A two-electron CdSe quantum dot in a magnetic field

Two electrons move in a continuous plane with ħω₀ = 5 meV of parabolic confinement and a perpendicular field of 5 T. CdSe is modelled by one band with m* = 0.13, dielectric constant 9.5 and |g*| = 0.7, taking 1 hartree = 27211.4 meV and μ_B = 0.057884 meV/T as exact. Is the ground state a singlet or a triplet?

Bounds on ε, on energies and on the fields at which levels change order are rounded outwards (lower ones down, upper ones up). Percentages come from the printed bounds.

In meV, ½ħω_c = 0.057884 × 5/0.13 = 2.2263, ħω = √(5² + 2.2263²) = 5.4732, and the effective hartree is 27211.4 × 0.13/9.5² = 39.196. So the relative motion is p² + r²/4 + λ/r with λ = √(39.196/5.4732) = 2.6761. If λ/r raises its lowest level of angular momentum m by ε, the energy is 5.4732(2 + m + ε) − 2.2263m, less 0.7 × 0.057884 × 5 = 0.2026 for the triplets of odd m. Only m ≥ 0 can win.

In the free state, Bazley gives ε ≥ min(λ/⟨r⟩, 2), and first order ε ≤ λ⟨r⟩/(2m + 1). The tangent 1/r ≥ 3/2a − r²/2a³ leaves an oscillator.
m | ⟨r⟩ | Bazley | a | tangent | first order
0 | √(π/2) | 2.000 | 2 | 2.0071 + 1(√0.3310 − 1), so 1.582 | 3.354
1 | (3/2)√(π/2) | 1.423 | 2.3 | 1.7453 + 2(√0.5601 − 1), so 1.242 | 1.677
2 | (15/8)√(π/2) | 1.138 | 2.7 | 1.4867 + 3(√0.7281 − 1), so 1.046 | 1.258

Now let f be that state times n powers of r. Rayleigh–Ritz gives upper bounds, and the inner projection λ/r ≥ λ|g⟩⟨g|r|g⟩⁻¹⟨g|, on the functions g = (free Hamiltonian − energy)f, gives lower ones.
m | at λ = 0 | simple bounds | n = 8
0 | 10.946 | [21.892, 29.304] | [22.62529, 22.62530]
1 | 13.991 | [21.779, 23.170] | [22.12962, 22.12963]
2 | 17.440 | [23.668, 24.326] | [23.93176, 23.93177]
The tangent at a = 3 puts m = 3 above 25.518 even with the Zeeman term, and rises by about 2.7 for each further m. So the ground state is the m = 1 triplet, with the m = 0 singlet 0.49566 to 0.49568 meV higher. Of the listed m, the simple bounds would leave m = 0 and 1 open.

The first five m have these energies at other fields, where a higher m may lie lower.
B (T) | ħω | λ | m = 0 | m = 1 | m = 2 | m = 3 | m = 4
0 | √(25 + 0²) = 5.000 | 2.800 | [21.025, 21.026] | [22.742, 22.743] | [26.188, 26.189] | [30.280, 30.281] | [34.674, 34.675]
1.25 | √(25 + 0.5566²) = 5.031 | 2.791 | [21.130, 21.131] | [22.254, 22.255] | [25.219, 25.220] | [28.731, 28.732] | [32.648, 32.649]
2.5 | √(25 + 1.113²) = 5.122 | 2.766 | [21.441, 21.442] | [21.999, 22.000] | [24.531, 24.532] | [27.518, 27.519] | [31.014, 31.015]
7.5 | √(25 + 3.3395²) = 6.0127 | 2.553 | [24.422, 24.423] | [22.965, 22.966] | [24.192, 24.193] | [25.550, 25.551] | [27.855, 27.856]
10 | √(25 + 4.453²) = 6.695 | 2.420 | [26.660, 26.661] | [24.319, 24.320] | [25.092, 25.093] | [25.853, 25.854] | [27.788, 27.789]
15 | √(25 + 6.6789²) = 8.3431 | 2.167 | [31.930, 31.931] | [27.995, 27.996] | [28.113, 28.114] | [27.948, 27.949] | [29.416, 29.417]

These selected pairs of levels provably change order:
m | n | between (T) | width/upper end | time
0 and 1 | 2 | 3.20 and 5.47 | 41% | 0.41 s
0 and 1 | 3 | 3.7931 and 3.7946 | 0.040% | 0.24 s
0 and 1 | 4 | 3.79373 and 3.79376 | 0.00079% | 0.24 s
1 and 3 | 8 | 14.82364 and 14.82365 | 6.7×10⁻⁵% | 0.25 s
1 and 2 | 8 | 16.16700 and 16.16701 | 6.2×10⁻⁵% | 0.25 s